The mixture A₆B₃ in a two-dimensional trap, with Gaussian forces

Six bosons A of mass 1 and three bosons B of mass 1 move in ℝ², each with p²/2m + ½mx² (ħ = ω = 1). A pair at distance r has V = 0.5 exp(−r²) for AA, V = −1.5 exp(−r²) for AB and V = 0.5 exp(−r²) for BB. E is the ground-state energy.

Bounds, including those on the pairs' levels, are rounded outwards (lower ones down, upper ones up). The gap and percentages come from the printed numbers.

The total mass is 6 + 3 = 9. Post's identity makes H − 1 a sum of pair terms ½wp² + ½kr² + V, with k = mm′/9 and w = (m + m′)²/(9mm′). Bazley's projection certifies their levels.
pair | number | k | w | √(wk) | first order | level ≥
AA | 15 | 1/9 | 4/9 | 0.2222 | 0.2222 + 0.1667 | 0.3539
AB | 18 | 1/9 | 4/9 | 0.2222 | 0.2222 − 0.5000 | −0.5420
BB | 3 | 1/9 | 4/9 | 0.2222 | 0.2222 + 0.1667 | 0.3539
So E ≥ 1 + 15 × 0.3539 − 18 × 0.5420 + 3 × 0.3539 = −2.3858.

The internal kinetic energy of A₆ and B₃ can be reshared, since any normalized mix of pᵢ − P/N, pⱼ − P′/N′ and two species' relative momentum is conjugate to r, with P and P′ their total momenta. A share s from N bosons of total mass M gives like pairs w = 4s/M, and n unlike pairs √w = Σ√(s(N − 1)²/Mn) + √((M + M′)²/9MM′n). A gives 0.125 (was 2/3) to AA and 0.875 (was 1/3) to AB; B gives 0.96 (was 2/3) to AB and 0.04 (was 1/3) to BB (0.49 s to optimize).
pair | w, rounded down | √(wk) | first order | level ≥
AA | 0.125 × 2/3 ≥ 0.083333 | 0.09622 | 0.0962 + 0.2679 | 0.2644
AB | [√(0.875 × 25/108) + √(0.96 × 2/27) + √(1/36)]² ≥ 0.78036 | 0.2945 | 0.2945 − 0.4109 | −0.3210
BB | 0.04 × 4/3 ≥ 0.053333 | 0.07698 | 0.0770 + 0.2954 | 0.2495
Now E ≥ 1 + 15 × 0.2644 − 18 × 0.3210 + 3 × 0.2495 = −0.0635.

From above take exp(−½Σar²), with a = 0.088 for AA, 0.3 for AB and 0.099 for BB. A pair has ⟨r²⟩ = R and ⟨exp(−r²)⟩ = (1 + R)^(−1), where R is its resistance in a network of conductances a. Modes within A have stiffness 6 × 0.088 + 3 × 0.3 = 1.428 and within B have stiffness 6 × 0.3 + 3 × 0.099 = 2.097. Energies are rounded up.
pair | R | (1/2)a(1/m + 1/m′) | (1/2)kR | ⟨V⟩ | all such pairs
AA | 2/1.428 ≈ 1.401 | 0.0880 | 0.0779 | 0.2083 | 5.6130
AB | (5/6)/1.428 + (2/3)/2.097 + 1/5.400 ≈ 1.0867 | 0.3000 | 0.0604 | −0.7188 | −6.4512
BB | 2/2.097 ≈ 0.9537 | 0.0990 | 0.0530 | 0.2560 | 1.2240
With the centre of mass, E ≤ 1.3858.

So −0.0635 ≤ E ≤ 1.3858. The gap 1.4493 is 8.6% of the trial state's Σ|⟨V⟩| = 16.8, and resharing closed 62% of Post's. Gaussians of the unrounded widths overshoot the reshared levels by totals of 0.7732 for AA, 0.3899 for AB and 0.2624 for BB, leaving 0.0238 for the trial state's extra kinetic energy and rounding. Attraction wins, as E is below the free 9. Without the trap this state has internal energy −2.028 or less, so some of the atoms bind by themselves.

Changing only AB gives:
V for AB | A's share to AB | Post | reshared | upper
1.5 exp(−r²) | 0.42 | 15.972 | 15.994 | 18.024
−0.75 exp(−r²) | 0.771 | 5.491 | 6.421 | 7.190
−3 exp(−r²) | 0.939 | −20.993 | −15.950 | −13.522